6 to 72 fermions held together by springs and Coulomb repulsion

N identical fermions move in the three-dimensional continuum at zero total momentum, with H = Σpᵢ²/2m + Σv(rᵢⱼ) over all pairs and v(r) = r² + 0.5/r. Units are ħ = m = 1. They have four spin states. Bound the bottom E of the spectrum when these hold 2 + 2 + 1 + 1, 5 + 5 + 3 + 3, 6 + 6 + 4 + 3 or 35 + 16 + 15 + 6 particles.

Bounds are rounded outwards (lower ones down, upper ones up), with each boson energy in the summary rounded up. Gaps come from the printed numbers.

Pairs. At zero total momentum H is the sum over pairs of ap² + v with a = 2/N (Hall–Post), so an even pair is above that operator's lowest even level, and an odd pair above its lowest odd one. Even pairs outnumber odd ones by at most Σ(column − row) over the Young diagram whose columns are the spin populations.
Stars. H is also half the sum, over each choice of a central particle, of the others moving independently around it in ap² + v with a = 1/(N − 1) (Lévy-Leblond). They must fill its levels by Pauli's rule. Let Fₙ be the sum of the lowest n states; labels such as 1p count the levels within a partial wave. A spin state with n particles then contributes [(N − n)Fₙ + nFₙ₋₁]/2.
Upper bounds come from determinants of oscillator orbitals, the lowest being exp(−r²/2s), filled in the order x, y, z, xx, xy, xz, yy, …. With Q quanta, their internal kinetic energy is (Q + (3/2)(N − 1))/2s, and their potential energy is a sum of Talmi integrals Iₖ, the means of v in the densities r²ᵏ exp(−r²/2s). As v is convex in r², any tangent α + λr² lies below it, and that solvable problem bounds E from the same side (envelope theory).

N = 2 + 2 + 1 + 1. At a = 1/3 the even and odd levels are at least 2.422 and 3.368. The diagram gives 5, so at least 5 of the 15 pairs are odd, and E ≥ 10 × 2.422 + 5 × 3.368 ≥ 41.06. At a = 1/5 the lowest states are at or above 2.102 (1s) and 2.777 (1p ×3), so E ≥ 4 F₂ + 7 F₁ = 4 × 4.879 + 7 × 2.102 ≥ 34.23. The determinant has Q = 2 and ⟨H⟩ = 4.75/s + (39/4)I₀ + (9/2)I₁ + (3/4)I₂. At s = 0.331, I₀, I₁, … ≈ 1.6864, 2.1173, 2.6868, so ⟨H⟩ ≈ 14.35 + 27.99 and E ≤ 42.34. The tangent at r = 1.1 has α ≈ 0.6818 and λ ≈ 0.8122, so E ≥ 15α + 9.5√(12λ) ≥ 39.88.

N = 5 + 5 + 3 + 3. At a = 1/8 the even and odd levels are at least 1.885 and 2.367. The diagram gives −6, so at least 63 of the 120 pairs are odd, and E ≥ 57 × 1.885 + 63 × 2.367 ≥ 256.5. At a = 1/15 the lowest states are at or above 1.678 (1s), 1.973 (1p ×3) and 2.373 (1d ×5), so E ≥ 11 F₅ + 5 F₄ + 13 F₃ + 3 F₂ = 11 × 9.970 + 5 × 7.597 + 13 × 5.624 + 3 × 3.651 ≥ 231.7. The determinant has Q = 14 and ⟨H⟩ = 18.25/s + (2801/64)I₀ + (853/16)I₁ + (375/32)I₂ + (153/16)I₃ + (105/64)I₄. At s = 0.213, I₀, I₁, … ≈ 1.503, 1.641, 1.952, 2.312, 2.694, so ⟨H⟩ ≈ 85.7 + 202.7 and E ≤ 288.4. The tangent at r = 0.998 has α ≈ 0.7515 and λ ≈ 0.7485, so E ≥ 120α + 36.5√(32λ) ≥ 268.8.

N = 6 + 6 + 4 + 3. At a = 2/19 the even and odd levels are at least 1.820 and 2.244. The diagram gives −16, so on average at least 93.5 of the 171 pairs are odd, and E ≥ 77.5 × 1.820 + 93.5 × 2.244 ≥ 350.8. At a = 1/18 the lowest states are at or above 1.631 (1s), 1.885 (1p ×3) and 2.238 (1d ×5), so E ≥ 13 F₆ + 6 F₅ + 7.5 F₄ + 10 F₃ + 1.5 F₂ = 13 × 11.762 + 6 × 9.524 + 7.5 × 7.286 + 10 × 5.401 + 1.5 × 3.516 ≥ 323.9. The determinant has Q = 19 and ⟨H⟩ = 23/s + (3593/64)I₀ + (1207/16)I₁ + (523/32)I₂ + (319/16)I₃ + (201/64)I₄. At s = 0.198, I₀, I₁, … ≈ 1.4906, 1.5877, 1.8642, 2.1919, 2.5423, so ⟨H⟩ ≈ 116.2 + 285.6 and E ≤ 401.8. The tangent at r = 0.983 has α ≈ 0.7630 and λ ≈ 0.7368, so E ≥ 171α + 46√(38λ) ≥ 373.8.

N = 35 + 16 + 15 + 6. At a = 1/36 the even and odd levels are at least 1.494 and 1.631. The diagram gives −771, so on average at least 1663.5 of the 2556 pairs are odd, and E ≥ 892.5 × 1.494 + 1663.5 × 1.631 ≥ 4046. At a = 1/71 the lowest states are at or above 1.403 (1s), 1.475 (1p ×3), 1.598 (1d ×5), 1.753 (1f ×7), 1.826 (2s), 1.906 (2p ×3), 1.929 (1g ×9), 2.038 (2d ×5) and 2.118 (1h ×11), so E ≥ 18.5 F₃₅ + 17.5 F₃₄ + 28 F₁₆ + 36.5 F₁₅ + 7.5 F₁₄ + 33 F₆ + 3 F₅ = 18.5 × 63.302 + 17.5 × 61.184 + 28 × 26.089 + 36.5 × 24.336 + 7.5 × 22.583 + 33 × 9.024 + 3 × 7.426 ≥ 4350. The determinant has Q = 175 and ⟨H⟩ = 140.75/s + ⟨V⟩. At s = 0.109, ⟨H⟩ ≈ 1291.3 + 4020.3 and E ≤ 5312. The tangent at r = 0.903 has α ≈ 0.8306 and λ ≈ 0.6605, so E ≥ 2556α + 281.5√(144λ) ≥ 4868.

Summary. The first bound puts every pair in the even level. The gap is between the best lower bound and the upper one, relative to the trial state's kinetic energy.
N | no Pauli rule | parity | stars | envelope | upper bound | gap
2 + 2 + 1 + 1 | 36.33 | 41.06 | 34.23 | 39.88 | 42.34 | 8.9% (parity)
5 + 5 + 3 + 3 | 226.2 | 256.5 | 231.7 | 268.8 | 288.4 | 23% (envelope)
6 + 6 + 4 + 3 | 311.2 | 350.8 | 323.9 | 373.8 | 401.8 | 24% (envelope)
35 + 16 + 15 + 6 | 3818 | 4046 | 4350 | 4868 | 5312 | 34% (envelope)
Subtracting the energy of a Gaussian state of as many bosons proves that antisymmetry costs at least 41.06 − 36.58 = 4.48 for N = 6, 268.8 − 230.8 = 38.0 for N = 16, 373.8 − 318.7 = 55.1 for N = 19 and 4868 − 4077 = 791 for N = 72.